The one-dimensional soft-Coulomb model of [Li–H–H]⁺

Four electrons on a continuous line repel by w(r) = 1/√(r² + 2.25), in atomic units. Fixed nuclei of charges 3, 1 and 1 at x = −2, −0.5 and 2 attract each with v(x) = −3/√((x + 2)² + 2.25) − 1/√((x + 0.5)² + 2.25) − 1/√((x − 2)² + 2.25). E is the lowest singlet. Nuclear repulsion is not included.

Bounds, including those on v, orbital energies and Onsager's cost, are rounded outwards (lower ones down, upper ones up). Gaps and the percentage recovered come from the printed numbers.

Cutting the line at ±13 with Neumann conditions can only lower E, and v ≥ −0.416 outside. With one, two, three or four electrons out there, their repulsion dropped and the rest bounded as below, the energy is at least −5.297 − 0.416 = −5.713, −4.237 − 2 × 0.416 = −5.069, −2.386 − 3 × 0.416 = −3.634 or −4 × 0.416 = −1.664. So a lower bound for |x| < 13 holds on the whole line, up to −5.713.

At the nuclei, v(−2) = −2 − 1/√4.5 − 1/√18.25 = −2.705, v(−0.5) = −3/√4.5 − 2/3 − 1/√8.5 = −2.424 and v(2) = −3/√18.25 − 1/√8.5 − 2/3 = −1.712. Inside the cuts, orbitals 1 to 4 have energies of at least −2.386, −1.831, −1.453, −1.138. Dropping w gives E ≥ −2 × 2.386 − 2 × 1.831 = −8.434.

Onsager: w is positive definite, so the four electrons with countercharges 1.7, 1 and 0.8 at −2, −0.5 and 2 have energy ≥ 0, self-terms included. In place of their repulsion, v becomes −1.3/√((x + 2)² + 2.25) − 0.2/√((x − 2)² + 2.25), at a cost of ½(4 + 1.7² + 1² + 0.8²)w(0) + 1.7w(1.5) + 0.8w(2.5) + 1.36w(4) ≤ 4.238. The new levels inside the cuts give E ≥ −2 × 0.692 − 2 × 0.399 − 4.238 = −6.420, recovering 82% of w's effect (about 2.47).

A preliminary trial state gives E ≤ −5.96. Bazley's inequality w ≥ P[P(w + c)⁻¹P]⁻¹P − c holds for any projection P and shift c > 0. If P keeps the orbital products with energy under the cutoff −5.96 + 6c, all others stay at or above −5.96, and a finite matrix gives the bound. Projected singly, the pairs in the orbitals (1,1,2,2), even or odd under exchange, would trade means for harmonic means:
pair | number | ⟨w⟩ | 1/⟨1/(w + 0.02)⟩ − 0.02
(1,1) even | 1 | 0.546 | 0.519
(1,2) odd | 3 | 0.446 − 0.060 ≈ 0.386 | 0.357
(1,2) even | 1 | 0.446 + 0.060 ≈ 0.506 | 0.465
(2,2) even | 1 | 0.434 | 0.369
First order is about −8.434 + 0.546 + 3 × 0.386 + 0.506 + 0.434 ≈ −5.790. The cutoff −5.84 keeps 97 singlets and gives −5.968. The best trial state's main configurations in the first eight orbitals have these uncertified weights.
orbitals | energy | in that matrix's lowest state | in the best trial state
(1,1,2,2) | −2 × 2.386 − 2 × 1.831 = −8.434 | 0.7008 | 0.6977
(1,1,2,4) | −2 × 2.386 − 1.831 − 1.138 = −7.741 | 0.1490 | 0.1502
(1,1,2,3) | −2 × 2.386 − 1.831 − 1.453 = −8.056 | 0.0875 | 0.0879
(1,2,2,3) | −2.386 − 2 × 1.831 − 1.453 = −7.501 | 0.0370 | 0.0377
(1,1,3,3) | −2 × 2.386 − 2 × 1.453 = −7.678 | 0.0121 | 0.0120
(1,2,3,3) | −2.386 − 1.831 − 2 × 1.453 = −7.123 | 0.0026 | 0.0028
(1,1,3,4) | −2 × 2.386 − 1.453 − 1.138 = −7.363 | 0.0024 | 0.0025
all others | – | 0.0086 | 0.0092

Rayleigh–Ritz with walls at ±13 gives upper bounds, and gaps are relative to w's effect, 2.47.
c | cutoff | Neumann states | lower | upper | gap | time
0.02 | −5.84 | 97 | −5.9680 | −5.9625 | 0.22% | 80 ms
0.15 | −5.06 | 270 | −5.9647 | −5.9629 | 0.073% | 0.21 s
0.3 | −4.16 | 726 | −5.96369 | −5.96312 | 0.023% | 0.56 s
At the fixed cutoff −5.06, c = 0.0075 gives −5.9655, c = 0.075 gives −5.9650, c = 0.15 gives −5.9647 and c = 0.165 gives only the omitted states' −5.06 − 6 × 0.165 = −6.05. Altogether −5.96369 ≤ E ≤ −5.96312.

Moving the three nuclei gives:
spacings | nuclear repulsion | that plus E
0.5, 1.5 | 3w(0.5) + w(1.5) + 3w(2) = 3.5688 | [−2.98249, −2.98171]
1, 2 | 3w(1) + w(2) + 3w(3) = 2.9585 | [−3.30493, −3.30425]
1.5, 2.5 | 3w(1.5) + w(2.5) + 3w(4) = 2.459458 | [−3.50424, −3.50366]
2, 3 | 3w(2) + w(3) + 3w(5) = 2.0728 | [−3.6121, −3.6110]
3, 4 | 3w(3) + w(4) + 3w(7) = 1.5476 | [−3.6827, −3.6811]
The total falls at each step outwards.